A ladder of bounds on the lowest ¹A′, ³A′ and ³A″ levels of BeLiHe⁷⁺ (isosceles triangle with apex angle 90°, R = 0.8 bohr)

Two electrons move in the continuum around fixed nuclei: Li and He are each a distance R from Be, at an angle of 90°, where R = 0.8. In atomic units Ĥ = h₁ + h₂ + 1/r₁₂, with h = −∇²/2 − 3/r_Li − 4/r_Be − 2/r_He. Energies omit the nuclear repulsion, 8/0.8 + 12/0.8 + 6/1.1314 ≈ 30.303. The point group is Cs, with Li at (0.56, 0, 0), Be at (−0.20, −0.25, 0) and He at (−0.45, 0.51, 0). In each of the sectors ¹A′ (totally symmetric), ³A′ and ³A″ (transforming like z), the levels are E₀ ≤ E₁ ≤ …, with each multiplet counted once. Enclose E₀.

Bounds are rounded outwards (lower ones and ρ down, upper ones up). Percentage gaps come from the printed numbers.

The simplest bound unites the centres. With the hydrogen-like g_A = −∇²/2 − 9/r_A, h = (1/3)g_Li + (4/9)g_Be + (2/9)g_He, so dropping the repulsion and filling each g's shells gives at least −81 for singlets (1s²) and −50.625 for triplets (1s 2s). The states of h below −2.94 are counted by the eigenvalues above 1 of its Birman–Schwinger kernel. Expanding that in 1518 Sturmians, with a bound on the rest, shows that eigenvalue number 15 is at most 0.966, so there are only 14: 10×a′ + 4×a″. Gaussian orbitals |i⟩ approximate those, and 5×a′ + 3×a″ more allow for correlation. Bounds on their residuals prove h ≥ Σ eᵢ|i⟩⟨i| − 2.94(1 − P), where P projects on all 22. These are the main ones used below, with their radius about the centre of charge, their mean inverse distance from each kind of centre (which shows where they sit) and their e:

orbital | √⟨r²⟩ | ⟨1/r_Li⟩ | ⟨1/r_Be⟩ | ⟨1/r_He⟩ | e
1a′ | 0.498 | 1.53 | 3.72 | 1.31 | −14.582
2a′ | 0.716 | 3.05 | 1.74 | 0.97 | −10.137
3a′ | 0.824 | 1.02 | 1.51 | 2.39 | −8.387
1a″ | 0.914 | 1.14 | 1.35 | 1.03 | −6.781
4a′ | 1.2 | 0.94 | 1.29 | 0.91 | −5.790
5a′ | 1.2 | 1.14 | 1.14 | 0.99 | −4.876
2a″ | 1.3 | 0.95 | 0.88 | 0.83 | −4.282
3a″ | 1.4 | 0.77 | 0.87 | 0.83 | −4.059
4a″ | 1.9 | 0.64 | 0.72 | 0.60 | −3.457

¹A′ has 15·16/2 (a′⊗a′) + 7·8/2 (a″⊗a″) = 148 configurations. ³A′ has 15·14/2 (a′⊗a′) + 7·6/2 (a″⊗a″) = 126 configurations. ³A″ has 15·7 (a′⊗a″) = 105 configurations. Without repulsion a configuration has its bare energy, the sum of its e. A state with an electron outside P is only known to lie above −14.582 − 2.94 = −17.522, a ceiling on every bound from these orbitals. Bazley's projection restores part of the repulsion: by Cauchy–Schwarz, 1/r₁₂ is at least the operator that is (Q r₁₂ Q)⁻¹ on a set Q of configurations and 0 elsewhere, so that replacement lowers every level.

Alone in Q, a configuration is lifted by 1/⟨r₁₂⟩, which is less than its true ⟨1/r₁₂⟩, while the others stay at their bare energies. The lowest few are:

sector | configuration | bare | ⟨r₁₂⟩ | bare + 1/⟨r₁₂⟩ | ⟨1/r₁₂⟩
¹A′ | (1a′)² | −14.582 − 14.582 = −29.164 | 0.5796 | −27.44 | 2.34
¹A′ | 1a′ 2a′ | −14.582 − 10.137 = −24.719 | 0.7436 | −23.37 | 1.85
¹A′ | 1a′ 3a′ | −14.582 − 8.387 = −22.969 | 0.8550 | −21.80 | 1.55
¹A′ | 1a′ 4a′ | −14.582 − 5.790 = −20.372 | 1.119 | −19.48 | 1.24
³A′ | 1a′ 2a′ | −14.582 − 10.137 = −24.719 | 0.9383 | −23.65 | 1.21
³A′ | 1a′ 3a′ | −14.582 − 8.387 = −22.969 | 0.9783 | −21.95 | 1.18
³A′ | 1a′ 4a′ | −14.582 − 5.790 = −20.372 | 1.161 | −19.51 | 1.01
³A′ | 1a′ 5a′ | −14.582 − 4.876 = −19.458 | 1.160 | −18.60 | 1.02
³A″ | 1a′ 1a″ | −14.582 − 6.781 = −21.363 | 1.005 | −20.37 | 1.17
³A″ | 1a′ 2a″ | −14.582 − 4.282 = −18.864 | 1.350 | −18.12 | 0.865
³A″ | 1a′ 3a″ | −14.582 − 4.059 = −18.641 | 1.416 | −17.93 | 0.832
³A″ | 1a′ 4a″ | −14.582 − 3.457 = −18.039 | 1.858 | −17.50 | 0.665

With Q made of all configurations of the lowest orbitals (17 s in all), each sector's first two levels are bounded as follows:

orbitals | size of Q in ¹A′ | E₀ ≥ | E₁ ≥ | size of Q in ³A′ | E₀ ≥ | E₁ ≥ | size of Q in ³A″ | E₀ ≥ | E₁ ≥
1 | 1 | −27.439 | −24.719 | 0 | −24.719 | −22.969 | 0 | −21.363 | −18.864
2 | 3 | −27.379 | −23.294 | 1 | −23.654 | −22.969 | 0 | −21.363 | −18.864
3 | 6 | −27.346 | −23.289 | 3 | −23.652 | −21.944 | 0 | −21.363 | −18.864
4 | 7 | −27.340 | −23.289 | 3 | −23.652 | −21.944 | 3 | −20.366 | −18.864
6 | 16 | −27.299 | −23.275 | 10 | −23.631 | −21.926 | 5 | −20.356 | −18.864
9 | 31 | −27.289 | −23.229 | 22 | −23.613 | −21.921 | 14 | −20.347 | −18.641
14 | 65 | −27.269 | −23.221 | 51 | −23.606 | −21.895 | 40 | −20.312 | −18.117
18 | 106 | −27.236 | −23.164 | 88 | −23.585 | −21.874 | 65 | −20.306 | −18.071
22 | 148 | −27.138 | −23.078 | 126 | −23.550 | −21.861 | 105 | −20.257 | −18.067

For a normalized ψ of K symmetrized correlated Gaussians, λ = ⟨Ĥ⟩ is an upper bound and r = (Ĥ − λ)ψ is the residual. If λ < ρ ≤ E₁, then (Ĥ − E₀)(Ĥ − ρ) ≥ 0, which gives Temple's E₀ ≥ λ − ‖r‖²/(ρ − λ). Even with half its kinetic energy, h is certified to stay above −24. So with T the electrons' kinetic energy and any s > 0, Ĥ + c ≥ (T + s)/2 for c = 48 + s/2. Dividing the product by Ĥ + c discounts the residual's short wavelengths, and gives the weighted bound E₀ ≥ λ − μ(ρ + c)/(ρ − λ) for a certified μ ≥ 2⟨r|(T + s)⁻¹|r⟩. Both norms are rounded up far enough to cover the rounding of λ.

¹A′ has ρ = −23.078, s = 10 and c = 53:

K | λ | ‖r‖² | μ | Temple's bound | weighted bound | seconds
4 | −26.697 | 83.3 | 0.453 | −49.8 | −30.443 | 0.2
8 | −26.876 | 62.4 | 0.211 | −43.4 | −28.539 | 0.4
16 | −26.948 | 37.8 | 0.0522 | −36.72 | −27.352 | 0.9
32 | −26.9678 | 16.1 | 0.0116 | −31.11 | −27.0571 | 1.9
64 | −26.9717 | 7.90 | 0.00176 | −29.01 | −26.9853 | 4.3
128 | −26.97235 | 4.52 | 0.000191 | −28.14 | −26.97382 | 15
256 | −26.972416 | 1.50 | 2.55×10⁻⁵ | −27.358 | −26.972612 | 54

In the last row ρ − λ = 3.894416, so the weighted bound subtracts 2.55×10⁻⁵·29.922/3.894416 ≤ 0.000196.

³A′ has ρ = −21.861, s = 10 and c = 53:

K | λ | ‖r‖² | μ | Temple's bound | weighted bound | seconds
4 | −23.236 | 82.4 | 0.469 | −83.2 | −33.858 | 0.2
8 | −23.415 | 54.5 | 0.187 | −58.5 | −27.163 | 0.4
16 | −23.498 | 33.6 | 0.0558 | −44.1 | −24.560 | 1
32 | −23.520 | 19.4 | 0.0112 | −35.3 | −23.731 | 2.5
64 | −23.5253 | 8.24 | 0.00175 | −28.48 | −23.5581 | 6.0
128 | −23.52596 | 3.31 | 0.000296 | −25.52 | −23.53150 | 13
256 | −23.526070 | 1.27 | 3.35×10⁻⁵ | −24.289 | −23.526697 | 52

In the last row ρ − λ = 1.665070, so the weighted bound subtracts 3.35×10⁻⁵·31.139/1.665070 ≤ 0.000627.

³A″ has ρ = −18.067, s = 10 and c = 53:

K | λ | ‖r‖² | μ | Temple's bound | weighted bound | seconds
4 | −20.030 | 50.7 | 0.292 | −45.9 | −25.227 | 0.3
8 | −20.167 | 31.7 | 0.0970 | −35.3 | −21.781 | 0.6
16 | −20.215 | 20.2 | 0.0319 | −29.62 | −20.734 | 1.5
32 | −20.227 | 11.3 | 0.00834 | −25.46 | −20.362 | 3.5
64 | −20.2304 | 5.05 | 0.00171 | −22.57 | −20.2581 | 8.7
128 | −20.23107 | 2.49 | 0.000437 | −21.39 | −20.23813 | 24
256 | −20.23121 | 1.01 | 8.18×10⁻⁵ | −20.698 | −20.23254 | 85

In the last row ρ − λ = 2.16421, so the weighted bound subtracts 8.18×10⁻⁵·34.933/2.16421 ≤ 0.00133.

Here are the lower bounds together. In brackets is each one's gap to the best upper bound, relative to the ionization energy (the ion's ground energy, from a separate trial function, less this level's upper bound: −14.579 + 26.972 = 12.393 for ¹A′, −14.579 + 23.526 = 8.947 for ³A′, −14.579 + 20.231 = 5.652 for ³A″).

method | ¹A′ | ³A′ | ³A″
united centres | −81 (436%) | −50.625 (303%) | −50.625 (538%)
bare | −29.164 (18%) | −24.719 (13%) | −21.363 (20%)
Bazley, one configuration | −27.439 (3.8%) | −23.654 (1.4%) | −20.368 (2.4%)
Bazley, 22 orbitals | −27.138 (1.3%) | −23.550 (0.27%) | −20.257 (0.46%)
Temple | −27.358 (3.1%) | −24.289 (8.5%) | −20.698 (8.3%)
weighted | −26.972612 (0.0016%) | −23.526697 (0.0070%) | −20.23254 (0.024%)
E₀ ∈ | [−26.972612, −26.972416] | [−23.526697, −23.526070] | [−20.23254, −20.23121]

³A′ − ¹A′ is in [3.445719, 3.446542], and the first row whose bound on ³A′ proves that order is "bare". ³A″ − ¹A′ is in [6.739876, 6.741402], and the first row whose bound on ³A″ proves that order is "bare". Adding at least 30.303 for the centres puts ¹A′ above 3.330, at least 16.927 above separated ground-state Be²⁺ + Li³⁺ + He²⁺ (at most −(4 − 5/16)² ≤ −13.597, by a screened 1s² trial function). Adding at least 30.303 for the centres puts ³A′ above 6.776, at least 19.276 above separated ground-state Be³⁺ + Li²⁺ + He²⁺ (−8 − 9/2 = −12.5). The lowest triplet is ³A′, as the same methods give ³A″ ≥ −20.23254. The last trial functions have these means, which are not bounds (Σ runs over the electrons, and equivalent centres are averaged):

state | kinetic energy | r₁₂ | 1/r₁₂ | Σ1/r_Li | Σ1/r_Be | Σ1/r_He
¹A′ | 13.198 | 0.653 | 2.036 | 3.250 | 6.800 | 2.628
³A′ | 14.990 | 0.967 | 1.169 | 4.539 | 5.379 | 2.276
³A″ | 10.923 | 1.07 | 1.092 | 2.644 | 4.922 | 2.313